Ground-state bootstrap of a Kerr oscillator with one- and three-photon driving

A bosonic mode a has, with no cut-off on the number of quanta,
  H = a†²a² + a†a − 2(a† + a) + 0.25(a†³ + a³).
Bound its lowest eigenvalue E₀ on both sides.

Bounds, including derived ones, are rounded outwards (lower ones down, upper ones up). Widths and growth factors come from the printed numbers, and keep two significant digits.

Means are taken in a ground state, averaged over complex conjugation, so they are real. The equation of motion is
  [a, H] = 2a†a² + 0.75a†² + a − 2
For y(m, n) = ⟨a†ᵐaⁿ⟩, stationarity is the recursion
  2(m − n) y(m + 1, n + 1) − 0.75n y(m + 2, n − 1) + 0.75m y(m − 1, n + 2) + (m − n)(m + n) y(m, n) − 0.75n(n − 1) y(m + 1, n − 2) + 2n y(m, n − 1) − 2m y(m − 1, n) + 0.75m(m − 1) y(m − 2, n + 1) − 0.25n(n − 2)(n − 1) y(m, n − 3) + 0.25m(m − 2)(m − 1) y(m − 3, n) = 0
Some of its first cases, as ⟨[O, H]⟩ = 0, are
  O = a: 2⟨a†a²⟩ + 0.75⟨a²⟩ + ⟨a⟩ − 2 = 0
  O = a²: 4⟨a†a³⟩ + 1.5⟨a†a²⟩ + 4⟨a²⟩ − 2.5⟨a⟩ = 0
  O = a†a²: 2⟨a†²a³⟩ − 0.75⟨a⁴⟩ + 1.5⟨a†a³⟩ + 3⟨a†a²⟩ + 3.5⟨a²⟩ − 4⟨a†a⟩ = 0
  O = a³: 6⟨a†a⁴⟩ + 2.25⟨a†²a²⟩ + 9⟨a³⟩ − 6⟨a²⟩ + 4.5⟨a†a⟩ + 1.5 = 0
No operator lowers the ground energy, so ⟨O†[H, O]⟩ ≥ 0:
  O = a: −2⟨a†²a²⟩ − 0.75⟨a³⟩ − ⟨a†a⟩ + 2⟨a⟩ ≥ 0
  O = a†: 2⟨a†²a²⟩ + 0.75⟨a³⟩ + 5⟨a†a⟩ − 2⟨a⟩ + 1 ≥ 0
  O = a†a: −2.25⟨a³⟩ + 2⟨a⟩ ≥ 0
  O = a²: −4⟨a†³a³⟩ − 1.5⟨a†a⁴⟩ − 4⟨a†²a²⟩ − 1.5⟨a³⟩ + 4⟨a†a²⟩ ≥ 0
  O = a†²: 4⟨a†³a³⟩ + 1.5⟨a†a⁴⟩ + 28⟨a†²a²⟩ + 4.5⟨a³⟩ − 4⟨a†a²⟩ + 40⟨a†a⟩ − 8⟨a⟩ + 8 ≥ 0

For a short certificate, H equals −2.29 + v†Gv, where the positive pivots of G's Gaussian elimination show that it is a sum of squares:
  v = (a², a†a, a, a†, 1), G = [0.8862, 0, −0.4638, 0.25, −0.126; 0, 0.1138, 0.3987, 0.0651, −0.4815; −0.4638, 0.3987, 1.7313, 0.126, −1.722; 0.25, 0.0651, 0.126, 0.1179, −0.3431; −0.126, −0.4815, −1.722, −0.3431, 2.1721], pivots ≈ 0.89, 0.11, 0.092, 0.0011, 0.0055
So E₀ ≥ −2.29.

By themselves, squares O†O with O above degree 2 add nothing, since their leading terms can't cancel. They count in the rows that impose both ⟨O†O⟩ ≥ 0 and ⟨O†[H, O]⟩ ≥ 0. The table has the least and greatest ⟨H⟩ that the constraints allow, for all O up to a degree, from exactly checked semidefinite duals. The width between them is relative to 0.351, the best upper bound's gain over the best coherent state, whose energy is about −1.910.

constraints | free moments | lower | upper | width | seconds
squares only | 8 | −2.271 | none | — | 0.01
both, degree 2 | 8 | −2.271 | −2.142 | 0.37 | 0.02
both, degree 3 | 11 | −2.2605525 | −2.26042 | 3.8×10⁻⁴ | 0.04
both, degree 4 | 14 | −2.260546756 | −2.260546755 | 2.8×10⁻⁹ | 0.07

A trial state with 70 oscillator states gives E₀ ≤ −2.260546755. With constraints left out at degree 3, each bound's distance from the opposite end of the best interval, [−2.260546756, −2.260546755], grows by the factor in brackets:

restriction | lower | upper
O above degree 2 only annihilates | −2.2638 (×570) | −2.237 (×190)
O above degree 2 has at most one creation operator | −2.260642 (×17) | −2.237 (×190)
⟨O†[H, O]⟩ ≥ 0 only to degree 2, stationarity kept | −2.260561 (×2.5) | −2.237 (×190)
⟨O†O⟩ only to degree 2 | −2.2651 (×790) | −2.248 (×99)

With ⟨H⟩ at most the trial state's energy, the constraints bound other means, beside uncertified values.

mean of | certified at degree 3 | an optimum with squares only
a†a | [0.78845, 0.78853] | 0.80
a†²a² | [0.34225, 0.34230] | 0.36
a† + a | [1.65760, 1.65764] | 1.66
a†² + a² | [0.73216, 0.73228] | 0.71

The best coherent state, rounded to a = 0.7, gives E₀ ≤ −1.898. On the Fock states |0⟩, |1⟩, |2⟩, |3⟩, |4⟩,
  H = [0, −2, 0, 0.25√6, 0; −2, 1, −2√2, 0, 0.5√6; 0, −2√2, 4, −2√3, 0; 0.25√6, 0, −2√3, 9, −4; 0, 0.5√6, 0, −4, 16],
and the vector (0.87, 1, 0.5, 0.09, −0.05) gives E₀ ≤ −2.229. The ratio ⟨a†²a²⟩/⟨a†a⟩² is in [0.5504, 0.5507], so the number distribution is narrower than Poisson's. The variance of a + a† is in [0.5612, 0.5618], below the vacuum's 1.